A one-dimensional cluster A₄B₂ with contact forces

The real line holds four bosons A of mass 1 and two bosons B of mass 4. H = Σpᵢ²/2mᵢ + Σgᵢⱼδ(xᵢ − xⱼ) over 15 pairs (ħ = 1), where g(AA) = −1, g(AB) = −2 and g(BB) = 2. Is A₄B₂ stable, and where is the bottom E of its spectrum?

Decimal bounds, including those on the margin of stability, are rounded outwards (lower ones down, upper ones up). Percentages come from the printed bounds.

A pair of reduced mass μ has the cusp exp(−κ|x|), with κ = −μg: κ(AA) = 1 × 1/2 = 1/2, κ(AB) = 2 × 4/5 = 8/5 and κ(BB) = −2 × 2 = −4. So A₂ is bound at −½ × 1/2 × 1 = −1/4 and AB is bound at −½ × 8/5 × 2 = −8/5.

Hall–Post: the internal kinetic energy is the sum of the pairs' relative ones with weights (mᵢ + mⱼ)/12, and each weight divides that pair's energy. Dropping the BB repulsion leaves E ≥ −6 × (1/4)/(1/6) − 8 × (8/5)/(5/12) = −993/25 = −39.7200.

Barta: E is at least the least Hψ/ψ of any positive ψ. The product ψ of the 15 cusps cancels every δ, and decays in each gap at the rate a = Σκ of the pairs spanning it. With vᵢ = −∂ᵢ ln ψ/mᵢ, the nine orderings up to reflection have
ordering | a | v | Hψ/ψ = −Σ½mv² | probability, rounded to sum to 1
AAAABB | 47/10, 42/5, 111/10, 64/5, 12/5 | −47/10, −37/10, −27/10, −17/10, 13/5, 3/5 | −1861/50 | 0.0169
AAABAB | 47/10, 42/5, 111/10, 39/10, 12/5 | −47/10, −37/10, −27/10, 9/5, 3/2, 3/5 | −1493/50 | 0.0553
AAABBA | 47/10, 42/5, 111/10, 39/10, 47/10 | −47/10, −37/10, −27/10, 9/5, −1/5, 47/10 | −1957/50 | 0.0283
AABAAB | 47/10, 42/5, 22/5, 39/10, 12/5 | −47/10, −37/10, 1, 1/2, 3/2, 3/5 | −1093/50 | 0.1396
AABABA | 47/10, 42/5, 22/5, 39/10, 47/10 | −47/10, −37/10, 1, 1/2, −1/5, 47/10 | −1557/50 | 0.0713
AABBAA | 47/10, 42/5, 22/5, 42/5, 47/10 | −47/10, −37/10, 1, −1, 37/10, 47/10 | −1989/50 | 0.0165
ABAAAB | 47/10, 39/10, 22/5, 39/10, 12/5 | −47/10, 1/5, −1/2, 1/2, 3/2, 3/5 | −661/50 | 0.3008
ABAABA | 47/10, 39/10, 22/5, 39/10, 47/10 | −47/10, 1/5, −1/2, 1/2, −1/5, 47/10 | −45/2 | 0.0768
BAAAAB | 12/5, 39/10, 22/5, 39/10, 12/5 | −3/5, −3/2, −1/2, 1/2, 3/2, 3/5 | −197/50 | 0.2945
The least value, in AABBAA, proves E ≥ −1989/50 = −39.7800. The probabilities go as 1/Πa, halved for AABBAA, ABAABA and BAAAAB with no separate mirror image, and averaging with their unrounded values gives E ≤ −16.1819.

The v need not be a gradient. Squaring ∂ᵢ + mᵢvᵢ proves E ≥ −max Σ½mv² whenever the separation speeds of two neighbours, before and after their exchange, add up to at least −2g: 2 for AA, 4 for AB and −4 for BB. The optimum rounds to this, with v reversed and negated in mirror images.
ordering | v | Σ½mv²
AAAABB | −4.01, −3.01, −2.01, −1.01, 2.25, 0.25 | 25.3502
AAABAB | −4.43, −3.43, −2.43, 0.69, 1.43, 1.53 | 25.3038
AAABBA | −3.88, −2.88, −1.88, 1.64, −0.36, 3.54 | 25.3458
AABAAB | −4.51, −3.51, −0.42, 0.46, 1.46, 1.94 | 25.3817
AABABA | −4.35, −3.35, −0.01, 0.47, 0.74, 4.26 | 25.35215
AABBAA | −3.73, −2.73, 1, −1, 2.73, 3.73 | 25.3658
ABAAAB | −4.54, −1.43, −0.52, 0.48, 1.48, 2.19 | 25.3334
ABAABA | −4.45, −1.16, −0.5, 0.5, 1.16, 4.45 | 25.4349
BAAAAB | −2.39, −1.5, −0.5, 0.5, 1.5, 2.39 | 25.3484
In AABABA, for instance, AA has 2 × 1 = 2, AB has 3.34 + 0.66 = 4 with ABAABA, BA has 0.48 + 3.52 = 4 with AAABBA, AB has 0.27 + 3.73 = 4 with AABBAA and BA has 3.52 + 0.48 = 4 with AABAAB. Hence E ≥ −25.4349.

For an upper bound, let the rate in a gap depend freely on the two groups that it separates: a = 4.3 for A–A₃B₂, 6 for B–A₄B, 7.8 for A₂–A₂B₂, 7.1 for AB–A₃B, 12.3 for B₂–A₄, 10.5 for A₃–AB₂ and 7.4 for A₂B–A₂B.
ordering | probability | v | Σ½mv² | contacts Σga
AAAABB | 0.0551 | −4.3, −3.5, −2.7, −1.8, 1.575, 1.5 | 30.10 | −4.3 − 7.8 − 10.5 − 24.6 + 12 = −35.2
AAABAB | 0.0954 | −4.3, −3.5, −2.7, 0.85, 1.1, 1.5 | 25.57 | −4.3 − 7.8 − 21 − 14.2 − 12 = −59.3
AAABBA | 0.1332 | −4.3, −3.5, −2.7, 0.85, 0.7, 4.3 | 30.69 | −4.3 − 7.8 − 21 + 14.2 − 8.6 = −27.5
AABAAB | 0.1354 | −4.3, −3.5, 0.1, 0.3, 1.1, 1.5 | 20.54 | −4.3 − 15.6 − 14.8 − 7.1 − 12 = −53.8
AABABA | 0.1890 | −4.3, −3.5, 0.1, 0.3, 0.7, 4.3 | 25.66 | −4.3 − 15.6 − 14.8 − 14.2 − 8.6 = −57.5
AABBAA | 0.0860 | −4.3, −3.5, 0.1, −0.1, 3.5, 4.3 | 30.78 | −4.3 − 15.6 + 14.8 − 15.6 − 4.3 = −25
ABAAAB | 0.1488 | −4.3, −0.7, −0.3, 0.3, 1.1, 1.5 | 15.42 | −8.6 − 14.2 − 7.4 − 7.1 − 12 = −49.3
ABAABA | 0.1038 | −4.3, −0.7, −0.3, 0.3, 0.7, 4.3 | 20.54 | −8.6 − 14.2 − 7.4 − 14.2 − 8.6 = −53
BAAAAB | 0.0533 | −1.5, −1.1, −0.3, 0.3, 1.1, 1.5 | 10.30 | −12 − 7.1 − 7.4 − 7.1 − 12 = −45.6
The unrounded entries give E ≤ −23.3925, and sums of 3, 8 and 24 such functions, which lack in–out correlation between identical particles, give −23.8949, −24.0278 and −24.0646 (0.96 s).

Against E ≤ −24.0646, relative gaps are 65% for Hall–Post, 65% for Barta and 5.4% for the unrounded v, whose bound is −25.3561 (20 ms). Dropping the BB repulsion lowers that to −28.912. Uncertified, the optimum's multipliers (and the trial state) give probability 0.206 (0.199) to AABABA, 0.184 (0.141) to AAABBA and 0.113 (0.134) to AABAAB, the trial state's three likeliest orderings, while ⟨δ⟩ is 1.93 (1.90) for AA, 2.54 (2.50) for AB and 0.75 (1.60) for BB.

The same bound on the fragments gives thresholds of at least −15.9833 for A + A₃B₂, at least −13.5785 for B + A₄B, at least −9.7395 for AB + A₃B, at least −9.1896 for A₂ + A₂B₂, at least −8.4600 for A₂B + A₂B, at least −4.6942 for A₃ + AB₂ and −5/2 for B₂ + A₄. So A₄B₂ is stable, by at least 8.0813, or about 34% of |E|.